Slicing a valley into transverse oscillators

(a) A particle in two dimensions has H = −∇² + V with V = x⁴/2 + (x² + 2)²y² (ħ²/2m = 1). E₀ is its lowest energy. Bound E₀ from below by solving for y at fixed x, and from above by a trial state.
(b) As in (a), with V = x⁴/2 + (2x² + 2)²y².
(c) As in (a), with V = x⁴/2 + (4x² + 2)²y².

Bounds are rounded outwards (lower ones down, upper ones up). Gaps and percentages come from the rounded numbers as printed.

(a) At fixed x the y oscillator has energy at least x² + 2. So E₀ is at least the lowest level of a particle on the line, for which now V = x⁴/2 + x² + 2. Its ground state is even, so work on x > 0. For real W(x), integrating ‖ψ′ + Wψ‖² by parts gives H = A†A + U, with A = d/dx + W and U = V + W′ − W² (W(0) = 0 leaves no boundary term). As A†A ≥ 0, E₀ ≥ inf U, and a number lies under U if the difference can be written with no negative term.

With W = ax, U = x⁴/2 + (1 − a²)x² + a + 2, and inf U is largest near a = 1.19. For W = 5x/4,
  W′ = 5/4 and W² = 25x²/16
  U = x⁴/2 − 9x²/16 + 13/4
  U − 1583/512 = x⁴/2 − 9x²/16 + 81/512 = (1/2)(x² − 9/16)² ≥ 0
so E₀ ≥ 1583/512 > 3.091.

With W = bx² + ax, U = (1/2 − b²)x⁴ − 2abx³ + (1 − a²)x² + 2bx + a + 2, and inf U is largest near a = 1.18 and b = 0.164. For W = x²/8 + 19x/16,
  W′ = x/4 + 19/16 and W² = x⁴/64 + 19x³/64 + 361x²/256
  U = 31x⁴/64 − 19x³/64 − 105x²/256 + x/4 + 51/16
  U − 19/6 = (x − 4/5)²(31x²/64 + 725x/1536 + 25/768) + 47x³/7680 + x²/400 ≥ 0
so E₀ ≥ 19/6 > 3.166.

Upper bound, in the plane. Under ψ², let x and y be independent Gaussians with variances α and β, and means 0. The Gaussian has ⟨H⟩ = 1/(4α) + 1/(4β) + 3α²/2 + β(3α² + 4α + 4), and α = 1/3 and β = 5/24 give E₀ ≤ 3/4 + 6/5 + 1/6 + 85/72 = 1187/360 < 3.298.

So 3.166 ≤ E₀ ≤ 3.298, a gap of 4.1% of the zero-point energy. Numerically (uncertified) E₀ ≈ 3.2569. On the same scale the lower bounds 3.091 and 3.166 miss it by 5.1% and 2.8%, and the upper by 1.3%. The problem on the line has its level near 3.2419, so slicing causes 17% of the best lower bound's miss.

(b) At fixed x the y oscillator has energy at least 2x² + 2. So E₀ is at least the lowest level of a particle on the line, for which now V = x⁴/2 + 2x² + 2.

With W = ax, U = x⁴/2 + (2 − a²)x² + a + 2, and inf U is largest near a = 1.53. For W = 3x/2,
  W′ = 3/2 and W² = 9x²/4
  U = x⁴/2 − x²/4 + 7/2
  U − 111/32 = x⁴/2 − x²/4 + 1/32 = (1/2)(x² − 1/4)² ≥ 0
so E₀ ≥ 111/32 > 3.468.

With W = bx² + ax, U = (1/2 − b²)x⁴ − 2abx³ + (2 − a²)x² + 2bx + a + 2, and inf U is largest near a = 1.52 and b = 0.121. For W = x²/8 + 38x/25,
  W′ = x/4 + 38/25 and W² = x⁴/64 + 19x³/50 + 1444x²/625
  U = 31x⁴/64 − 19x³/50 − 194x²/625 + x/4 + 88/25
  U − 88/25 = 31x⁴/64 − 19x³/50 − 194x²/625 + x/4 = x(x − 4/5)²(31x/64 + 25/64) + 7x³/1600 + 23x²/5000 ≥ 0
so E₀ ≥ 88/25 = 3.52.

Upper bound, in the plane. The Gaussian has ⟨H⟩ = 1/(4α) + 1/(4β) + 3α²/2 + β(12α² + 8α + 4), and α = 1/4 and β = 3/16 give E₀ ≤ 1 + 4/3 + 3/32 + 81/64 = 709/192 < 3.693.

So 3.520 ≤ E₀ ≤ 3.693, a gap of 4.8% of the zero-point energy. Numerically (uncertified) E₀ ≈ 3.6022. On the same scale the lower bounds 3.468 and 3.520 miss it by 3.7% and 2.3%, and the upper by 2.5%. The problem on the line has its level near 3.5652, so slicing causes 45% of the best lower bound's miss.

(c) At fixed x the y oscillator has energy at least 4x² + 2. So E₀ is at least the lowest level of a particle on the line, for which now V = x⁴/2 + 4x² + 2.

With W = ax, U = x⁴/2 + (4 − a²)x² + a + 2, and inf U is largest near a = 2.06. For W = 21x/10,
  W′ = 21/10 and W² = 441x²/100
  U = x⁴/2 − 41x²/100 + 41/10
  U − 4 = x⁴/2 − 41x²/100 + 1/10 = (1/2)(x² − 41/100)² + 319/20000 ≥ 0
so E₀ ≥ 4.

With W = bx² + ax, U = (1/2 − b²)x⁴ − 2abx³ + (4 − a²)x² + 2bx + a + 2, and inf U is largest near a = 2.06 and b = 0.0813. For W = x²/16 + 33x/16,
  W′ = x/8 + 33/16 and W² = x⁴/256 + 33x³/128 + 1089x²/256
  U = 127x⁴/256 − 33x³/128 − 65x²/256 + x/8 + 65/16
  U − 1555/384 = (x − 2/3)²(127x²/256 + 155x/384 + 41/2304) + (53/1152)(x − 1/3)² ≥ 0
so E₀ ≥ 1555/384 > 4.049.

Upper bound, in the plane. The Gaussian has ⟨H⟩ = 1/(4α) + 1/(4β) + 3α²/2 + β(48α² + 16α + 4), and α = 3/16 and β = 3/16 give E₀ ≤ 4/3 + 4/3 + 27/512 + 417/256 = 6679/1536 < 4.349.

So 4.049 ≤ E₀ ≤ 4.349, a gap of 7.2% of the zero-point energy. Numerically (uncertified) E₀ ≈ 4.1656. On the same scale the lower bounds 4.000 and 4.049 miss it by 4.0% and 2.8%, and the upper by 4.4%. The problem on the line has its level near 4.0854, so slicing causes 69% of the best lower bound's miss.